The scattering parameter of the tail ln(r)/r⁸ outside a hard core in two dimensions, |m| = 1, bounded by its Born series

In the continuum in two dimensions, H = −∇² + g v(r) (ħ = 1, mass ½), with v(r) = ln(r)/r⁸ outside a hard core at r = 1, where the wavefunction vanishes. At zero energy and |m| = 1 the radial function R approaches r − a/r. How tightly do N Born terms confine a at g = −150 and g = 800, and what changes with |m| = 2?

Bounds are rounded outwards (lower ones down, upper ones up), as is the limit on the eigenvalues x, but coefficients in formulas go to the nearest. Percentages, except shares of μ, come from the printed numbers.

Expand r R = Σ(−g)ⁿfₙ from the free solution f₀ = r² − 1. Later orders are bounded and solve −fₙ₊₁″ + fₙ₊₁′/r = v fₙ with fₙ₊₁(1) = 0. Then a = 1 + m₀g − m₁g² + m₂g³ − …, with mₙ = fₙ₊₁(∞).

v f₀ = ln(r)/r⁶ − ln(r)/r⁸
f₁ = 13/1152 − 5/(288r⁴) − ln(r)/(24r⁴) + 7/(1152r⁶) + ln(r)/(48r⁶)
m₀ = 13/1152 ≈ 0.01128472
m₁ ≈ 0.00003455401, m₂ ≈ 1.325945×10⁻⁷, m₃ ≈ 5.243465×10⁻¹⁰, m₄ ≈ 2.085085×10⁻¹², m₅ ≈ 8.300782×10⁻¹⁵, m₆ ≈ 3.305350×10⁻¹⁷

These are moments of a positive measure μ on the eigenvalues x of the Birman–Schwinger kernel K = √v (−∇²)⁻¹ √v, and a − 1 = ∫ g dμ/(1 + gx). Here Tr K = 7/1152 ≈ 0.0060764 and Tr K² = 2549/151732224 ≈ 0.000016799, which exceeds each x², so 0 < x < 1/243. For g > −243, Jensen's inequality for dμ shows that 1 + (13g/1152)/(1 + 0.00306202g) is below a for repulsion and above it for attraction. For x dμ it gives a ≤ 1 + 13g/1152 − 0.0000345540g²/(1 + 0.00383731g). For (1 − 243x)dμ, whose mean is (m₁ − 243m₂)/(m₀ − 243m₁) ≈ 0.000807991, it gives a ≥ 1 + 0.00359369g/(1 + 0.000807991g) + 0.00769103g/(1 + g/243). With m₀m₂ − m₁² ≈ 3.0231×10⁻¹⁰, m₀m₃ − m₁m₂ ≈ 1.3354×10⁻¹² and m₁m₃ − m₂² ≈ 5.3698×10⁻¹⁶, the two-point Gauss rule sharpens the first formula to 1 + (13g/1152 + 0.0000152952g²)/(1 + 0.00441740g + 1.77625×10⁻⁶ g²). Decimals are shown rounded, while these formulas, the Born sums and the bounds use unrounded ones. The tables use such rules for N moments, fixing nodes at the ends of the range as needed (Radau, Lobatto), and gaps are relative to a − 1 as found by direct integration.

At g = −150 the sector has no bound state, since 150 < 243:
N | Born sum | lower | upper | gap
1 | −0.6927 | −3.43 | −0.69 | 77%
2 | −1.470 | −2.73 | −2.13 | 17%
3 | −1.918 | −2.628 | −2.524 | 2.9%
4 | −2.183 | −2.598 | −2.5737 | 0.68%
5 | −2.341 | −2.5792 | −2.576172 | 0.085%
6 | −2.436 | −2.57641 | −2.5762670 | 0.0040%
Direct integration (uncertified) gives −2.5762693, so the four-term sum misses by 11% and the Gauss rule by 0.072%.

At g = 800 the series diverges, its radius being below m₀/m₁ ≈ 326.6:
N | Born sum | lower | upper | gap
1 | 10.03 | 3.10 | 10.03 | 207%
2 | −12.09 | 3.61 | 4.88 | 38%
3 | 55.80 | 4.17 | 4.60 | 13%
4 | −159.0 | 4.318 | 4.47 | 4.5%
5 | 524.3 | 4.329 | 4.3565 | 0.82%
6 | −1652 | 4.35108 | 4.3550 | 0.12%
7 | 5280 | 4.35120 | 4.351565 | 0.011%
Direct integration (uncertified) gives 4.351526, so the upper bound has 78% of the slack at N = 4.

With |m| = 2, R approaches r² − a/r², r²R = Σ(−g)ⁿfₙ, f₀ = r⁴ − 1 and −fₙ₊₁″ + 3fₙ₊₁′/r = v fₙ with fₙ₊₁(1) = 0:
v f₀ = ln(r)/r⁴ − ln(r)/r⁸
f₁ = 23/450 − 1/(18r²) − ln(r)/(12r²) + 1/(225r⁶) + ln(r)/(60r⁶)
m₀ = 23/450 ≈ 0.05111111
m₁ = 92057/1658880000, m₂ ≈ 1.292944×10⁻⁷, m₃ ≈ 3.285844×10⁻¹⁰
Now Tr K = 1/225 ≈ 0.0044444 and Tr K² = 2053/276480000 ≈ 7.4255×10⁻⁶, so 0 < x < 1/366. For g > −366, 1 + 0.0341130g/(1 + 0.000265311g) + 0.0169981g/(1 + g/366) ≤ a ≤ 1 + 23g/450 − 0.0000554935g²/(1 + 0.00232990g). At g = −150 that is −8.650 ≤ a ≤ −8.586, around the integrated −8.6238, a gap of 0.67% instead of 2.9%. The Gauss rule 1 + (23g/450 + 0.0000838303g²)/(1 + 0.00272590g + 4.29950×10⁻⁷ g²) gives a ≤ −8.6214. Numerically, the largest x is 1/384.2 instead of 1/251.1, and its share of μ 36% instead of 73%.